An acceptor in a spherical valence band without spin–orbit coupling

The Luttinger parameters are γ₁ = 1 and γ₂ = γ₃ = 0.3. With spin-1 matrices J, in effective atomic units, H = 1.1p² − 0.9(p·J)² − 1/r. Enclose E, the lowest level with total angular momentum F = 3 and even parity, in the 3D continuum.

Bounds are rounded outwards (lower ones down, upper ones up), and each ε up to which W ≥ 0 is proved is rounded down. Gaps and percentages come from the printed numbers.

The bands' inverse masses are 0.4 and 2.2. The kinetic energy is ½p·Gp for a 9×9 matrix G, whose symmetric choice has eigenvalues −0.5 (×3), 1.3 (×5) and 4. The momenta commute, so 0.9iε_abc J_c can be added to G_ab for free, which makes them 0.4 (×8) and 5.8.

The kinetic energy is at least 0.2p², and the sector's lowest Coulomb level has n = 3, so E ≥ −1/(2·0.4·3²) ≥ −0.1389. From above, the trial function r² e^(−λr) with nℓ = 3d has ⟨H⟩ = (41/70)λ² − (1/3)λ, and λ = 0.28 gives E ≤ −0.0474.

To prove E ≥ ε, show that H − ε has no negative eigenvalue. For a share t of the kinetic energy, write H − ε = [t(p² + λ²)/2 − 1/r] + W. The bracket is diagonal in the Sturmians, which are Coulomb functions with the common exponent λ and ⟨1/r⟩ = 1. Its entries are tλn − 1, with n = radial nodes + ℓ + 1, so only the first few are negative. W is a sum of squares ‖Xψ‖². Projecting each Xψ on a few Sturmians can only lower it, and leaves a finite matrix (Bazley–Fox).

Take t = 0.39, λ = 0.72 and ε = −0.1011, so that W = ½p·(G − 0.39)p + 0.000012. Drop the last term, which is positive. Let c₁ to c₈ be ψ's coefficients on (nℓ) = 3d, 4d, 5d, 5g, 6d, 6g, 7d, 7g. The bracket is nonnegative on all others, and on these it gives
  −0.1576c₁² + 0.1232c₂² + 0.404c₃² + 0.404c₄² + 0.6848c₅² + 0.6848c₆² + 0.9656c₇² + 0.9656c₈².
Projected on n ≤ 6, the term in p·(G − t)p adds
  0.8369(c₁ + 0.3844c₂ − 0.06385c₃ + 1.463c₄ − 0.1251c₅ + 0.5552c₆ − 0.06256c₇ + 0.2170c₈)²
  + 0.9270(c₂ + 0.4016c₃ − 0.07630c₄ − 0.3255c₅ + 1.445c₆ − 0.1628c₇ + 0.5646c₈)²
  + 0.8455(c₃ − 0.1900c₄ + 0.004468c₅ − 0.001315c₆ − 0.4053c₇ + 1.406c₈)²
  + 0.04086(c₄ + 0.2453c₆ − 0.03025c₈)²
  + 0.009237(c₅ − 0.2943c₆ + (2/3)c₇ − 0.6903c₈)²
  + 0.03557(c₆ + (√22/11)c₈)²
  + 0.003600(c₇)²
  + 0.02852(c₈)².
The sum has the diagonal 0.679, 1.17, 1.40, 2.27, 0.805, 2.92, 1.14, 3.01. Eliminating c₈ down to c₁ gives the pivots 3.01, 1.03, 2.66, 0.720, 2.14, 0.704, 0.361, 0.0032. With no negative pivots, E ≥ −0.1011.

Now every square is projected on n ≤ N + 1. The upper bound is Rayleigh–Ritz's on n ≤ N, with its own λ, and both are checked in interval arithmetic.
N | functions | λ | t | lower | upper | gap/binding | seconds, given λ
3 | 1 | 0.75 | 0.367 | −0.1035 | −0.047 | 0.56 | 0.04
4 | 2 | 0.7 | 0.398 | −0.1016 | −0.047 | 0.54 | 0.04
5 | 4 | 0.7 | 0.398 | −0.10057 | −0.09977 | 0.0080 | 0.04
7 | 8 | 0.7 | 0.398 | −0.100469 | −0.100385 | 8.4e-4 | 0.05
9 | 12 | 0.7 | 0.398 | −0.1004530 | −0.1004419 | 1.1e-4 | 0.04
12 | 18 | 0.7 | 0.398 | −0.1004487 | −0.1004467 | 2.0e-5 | 0.04
16 | 26 | 0.7 | 0.398 | −0.10044786 | −0.100447628 | 2.3e-6 | 0.05
22 | 38 | 0.7 | 0.398 | −0.100447703 | −0.100447676 | 2.7e-7 | 0.05
The binding energy obeys 0.100447676 ≤ −E ≤ 0.100447703, and relative gaps use its lower end. The earlier lower bounds fall short of the best upper one by 38% (heaviest mass) and 0.65% (the worked projection).

At N = 12 and λ = 0.7, a small t leaves more Sturmians with tλn < 1, and a large t makes W ≥ 0 fail sooner:
t | 1/(tλ) | W ≥ 0 is proved up to ε = | lower
0.04 | 35.7 | −0.0098 | none found
0.1 | 14.3 | −0.0245 | −0.100465
0.2 | 7.14 | −0.0490 | −0.1004570
0.39 | 3.66 | −0.0956 | −0.1004490
0.398 | 3.59 | −0.0976 | −0.1004487

The best Ritz function's moments (uncertified), with the first trial's in brackets, are ⟨1/r⟩ ≈ 0.201 (0.0933), ⟨r⟩ ≈ 5.98 (12.5) and ⟨p²⟩ ≈ 0.478 (0.0784). The weights of ℓ = 2 and 4 are 0.6961 and 0.3039.

Other levels, bounded the same way:
sector | level | lower | upper | level − E ≥ | ≤
F = 1, even | 1 | −0.87089 | −0.87086 | −0.77045 | −0.77041
F = 2, odd | 1 | −0.21772 | −0.21770 | −0.11728 | −0.11725

Varying a factor on γ₂ and γ₃:
factor | binding at least | at most
0.3 | 0.05729 | 0.05730
0.6 | 0.06709 | 0.06710
0.9 | 0.08849 | 0.08850
1 | 0.10044 | 0.10045